Effective mass along ∇x from the ground state's density, in a face-centred cubic lattice with space group Fm3̄m

In the infinite continuum, H = −∇² + (∇²√ρ)/√ρ has ground state √ρ, where

ρ = 1 − 0.7 C₁ + 0.2 C₂
C₁ = cos x cos y cos z
C₂ = cos 2x + cos 2y + cos 2z

For small k along ∇x the lowest band is φ|k|². Bound φ = m/m*, which is also a mean-field condensate's superfluid fraction at this density.

Bounds are rounded outwards (lower ones down, upper ones up). Percentages come from the printed numbers.

For periodic u, the state √ρ exp(iκ(x + u)) has energy κ²J, where J = ⟨ρ|∇(x + u)|²⟩ is a mean over the cell. The best u is exact to order κ², so φ = min J. Subdivision and a term-by-term estimate prove 0.39 ≤ ρ ≤ 2.3, so φ ≥ 0.39. By Cauchy–Schwarz, any conserved current also gives a lower bound. A uniform one gives φ ≥ 1/⟨1/ρ⟩ ≥ 0.90, and straight streamlines (Leggett) the mean of each line's harmonic mean, φ ≥ 0.93. At fixed x, ρ averages to 1 + 0.2 cos 2x, so the best u(x) gives the harmonic mean of that, φ ≤ 0.980.

Any u has a residual r = ∇·ρ∇(x + u), and correcting it would lower J by exactly ⟨r (−∇·ρ∇)⁻¹ r⟩. Replacing ρ there by its extremes puts the minimum between J − R/0.39 and J − R/2.3, where R = ⟨r (−∇²)⁻¹ r⟩. These seven waves are needed, with −∇²f = tf:

wave | t | mean square
f₁ = sin x cos y cos z | 3 | 1/8
f₂ = sin 2x | 4 | 1/2
f₃ = sin 2x cos 2y + sin 2x cos 2z | 8 | 1/2
f₄ = sin 3x cos y cos z | 11 | 1/8
f₅ = sin x cos 3y cos z + sin x cos y cos 3z | 11 | 1/4
f₆ = sin 2x cos 2y cos 2z | 12 | 1/8
f₇ = sin 4x | 16 | 1/2

∇x·∇C₁ = −f₁ and ∇x·∇C₂ = −2 f₂. So u = 0 has r = 0.7 f₁ − 0.4 f₂ and R = 0.7²×(1/8)/3 + 0.4²×(1/2)/4 ≈ 0.04042, giving 0.896 ≤ φ ≤ 0.983, which gains nothing from below. Next vary u in f₁ and f₂.

−∇·(C₁∇f₁) = (1/4) f₂ + (1/2) f₃ + (3/4) f₆
−∇·(C₂∇f₁) = (1/2) f₁ + (5/2) f₄ + (5/2) f₅
−∇·(C₁∇f₂) = f₁ + 3 f₄
−∇·(C₂∇f₂) = 4 f₃ + 4 f₇

With coefficients c₁ and c₂, J = 1 − 0.175 c₁ + 0.4 c₂ + 0.3875 c₁² − 0.175 c₁c₂ + 2 c₂². Near its minimum, u = 0.21 f₁ − 0.09 f₂ has J ≈ 0.96385 and
r = −0.014 f₁ − 0.00325 f₂ + 0.1455 f₃ − 0.294 f₄ − 0.105 f₅ + 0.11025 f₆ + 0.072 f₇.
Then R ≈ 0.00285 (its largest parts being 46% from f₃, 34% from f₄ and 8.8% from f₅), so 0.9565 ≤ φ ≤ 0.9627. The best u has the symmetry of ∇x·∇ρ, and all such waves up to a cutoff give:

symmetrized waves in u | J ≤ | φ ≥ | φ ≤ | width/(1 − φ) | time
2 with t ≤ 4 | 0.9639 | 0.9566 | 0.9627 | 16% | 1 ms
5 with t ≤ 11 | 0.96168 | 0.96099 | 0.96156 | 1.5% | 0.7 ms
11 with t ≤ 20 | 0.961407 | 0.961352 | 0.961398 | 0.12% | 0.8 ms
25 with t ≤ 40 | 0.9613867 | 0.9613838 | 0.9613862 | 0.0062% | 1 ms
58 with t ≤ 75 | 0.96138559 | 0.96138554 | 0.96138559 | 0.00013% | 2 ms

So 1.04016537 ≤ m*/m ≤ 1.04016543. Second order in ρ − 1 gives 1 − 0.04042, which is provably too low, by about 4.7% of 1 − φ.

Changing the modulation gives:

ρ | second order | certified φ
1 − 0.35 C₁ + 0.1 C₂ | 0.9899 | [0.9902, 0.9903]
1 + 0.35 C₁ − 0.1 C₂ | 0.9899 | [0.9889, 0.9890]
1 + 0.2 C₂ | 0.9800 | [0.9793, 0.9794]
1 − 0.7 C₁ | 0.9796 | [0.9786, 0.9787]